Local-energy lower bounds in the singlet M = 0⁺ sector of charges −1, −1, +2 with masses 1, 1, 0.5 in a plane

Particles 1, 2 and 3 have charges −1, −1, +2 and masses 1, 1, 0.5, and move in a continuous plane, with 1/r potentials. The first two are identical, with spin ½. With ħ = 1,
H = p₁²/2 + p₂²/2 + p₃² − 2/r₁ − 2/r₂ + 1/r₁₂,
where r₁ and r₂ are measured from particle 3 and p₃ = −p₁ − p₂.
The singlet M = 0⁺ sector has angular momentum 0, even parity under reflection and symmetry in the positions of 1 and 2. Its continuum starts at E∞ = −8/3, the 1s energy of the pair (1, 3), whose reduced mass is 1/3. Bound the bottom E₁ of its spectrum from below without knowing any higher level, with gaps relative to the binding energy B = E∞ − E₁.

Bounds and the final range are rounded outwards (lower ends down, upper ends up). Gaps come from the printed numbers.

Barta's inequality. Take φ = exp(−S), which needn't be normalizable. Writing ψ = φf gives ⟨H⟩ = ∫ |φ|² Σᵢ|∇ᵢf|²/(2mᵢ) + ⟨Hφ/φ⟩, so E₁ is at least the infimum of the local energy Hφ/φ = V + Σᵢ(ΔᵢS − |∇ᵢS|²)/(2mᵢ). The poles of the potential V cancel if S's slope in each distance is exactly that pair's reduced mass times its attraction, divided by ½ (in a plane), here (1/3) × 2/0.5 and −0.5 × 1/0.5. That gives S₀ = (4/3)r₁ + (4/3)r₂ − r₁₂ and, with θᵢ the angle at particle i,
Hφ/φ = −19/3 + (4/3) cos θ₁ + (4/3) cos θ₂ − (32/9) cos θ₃.
This is least on a straight line, since a stationary triangle would need all three cosines' coefficients to share a strict sign. With particle 1, 2 or 3 in the middle it is −89/9, −89/9 or −1/9, so E₁ ≥ −89/9. Dropping the repulsion and p₃² gives −16, which is worse. From above, 154 Hylleraas terms give E₁ ≤ −4.1280, which sets the scale B ≈ 1.461.

Cubic corrections. Take S = S₀ + P/(ℓ² + r₁² + r₂²) with ℓ = 1, where the cubic P leaves those slopes unchanged wherever two particles meet. Hφ/φ is concave in P, so the best P solves a convex problem. Its terms were dropped one at a time, always the one least missed on a sample of triangles. The table admits them in the reverse order, and gives the best bound so far:
term added | E₁ ≥ | gap/B
r₁₂² | −89/9 | 3.9
(r₁ + r₂)(r₁r₂ − r₁₂²) | −8.36 | 2.9
(r₁³ + r₂³) | −7.61 | 2.4
[r₁r₂(r₁ + r₂ − r₁₂) + r₁₂(r₁² + r₂²)/2] | −7.57 | 2.4
r₁₂³ | −6.79 | 1.8
(r₁² + r₂²) | −6.63 | 1.7
With all the terms, ℓ = 0.3 gives −7.91, ℓ = 0.6 gives −7.15 and ℓ = 3 gives −7.17.

Certificates. Clearing denominators turns Hφ/φ − E into a polynomial of degree 11, and its Bernstein coefficients are checked to be nonnegative on boxes of size and shape that cover all triangles, however large. With P's coefficients rounded, which can cost a little,
P = 1.15r₁₂² − 0.243(r₁ + r₂)(r₁r₂ − r₁₂²) proves E₁ ≥ −8.37;
P = 0.88r₁₂² − 0.31(r₁³ + r₂³) − 0.17(r₁ + r₂)(r₁r₂ − r₁₂²) + 0.1[r₁r₂(r₁ + r₂ − r₁₂) + r₁₂(r₁² + r₂²)/2] proves E₁ ≥ −7.58;
P = 0.244(r₁² + r₂²) + 0.994r₁₂² − 0.844(r₁³ + r₂³) − 0.567r₁₂³ − 0.782(r₁ + r₂)(r₁r₂ − r₁₂²) + 1.08[r₁r₂(r₁ + r₂ − r₁₂) + r₁₂(r₁² + r₂²)/2] proves E₁ ≥ −6.63. On a few triangles, the local energy of S₀ compares as follows with that for the last P, whose three parts use the unrounded slopes:
r₁, r₂, r₁₂ | Hφ/φ for S₀ | S's three slopes | V | terms linear in S | quadratic term | Hφ/φ
0.3, 0.6, 0.3 | −9.9 | 1.38, 1.05, −0.370 | −6.67 | 8.42 | −7.67 | −5.92
0.3, 1.5, 1.2 | −9.9 | 1.39, 0.374, 0.225 | −7.17 | 7.55 | −3.96 | −3.58
0.3, 1.5, 1.8 | −0.1 | 1.44, 0.366, 0.171 | −7.4444 | 7.1552 | −2.6142 | −2.9034
0.6, 0.9, 1.2 | −3.4 | 1.16, 0.749, 0.290 | −4.7 | 1.4 | −2.9 | −6.2
0.6, 3, 3 | −5.2 | 1.46, 0.285, 0.0286 | −3.667 | 3.645 | −3.407 | −3.429
1.2, 1.5, 0.3 | −9.9 | 1.23, 0.860, −0.625 | 0.3 | 0.9 | −6.1 | −4.9

What holds the cubic bound down at ℓ = 1. The dual optimum (uncertified) is a distribution over the triangles where Hφ/φ is least, here with r₁ ≤ r₂. Each row merges nearby triangles and shows the heaviest:
weight | r₁, r₂, r₁₂
35% | 0.70, 0.70, 1.18
24% | infinitely large, as 1.00 : 1.00 : ≈ 0 (flat)
21% | 0.368, 0.368, ≈ 0 (flat)
17% | ≈ 0, 0.634, 0.634 (flat)
3% | infinitely large, as ≈ 0 : 1.00 : 1.00 (flat)
< 1% | all others

Higher degrees. Take S = S₀ + P/(ℓ² + r₁² + r₂²)ⁿ, with P of degree 2n + 1 and ℓ from a coarse scan:
n | coefficients | ℓ | E₁ ≥ | gap/B | seconds
1 | 6 | 1 | −6.63 | 1.7 | 0.3
2 | 23 | 1 | −4.597 | 0.32 | 0.8
3 | 55 | 0.8 | −4.242 | 0.078 | 4
4 | 106 | 0.6 | −4.1596 | 0.022 | 30
So −4.1596 ≤ E₁ ≤ −4.1280. The binding energy lies between 1.4613 and 1.4930.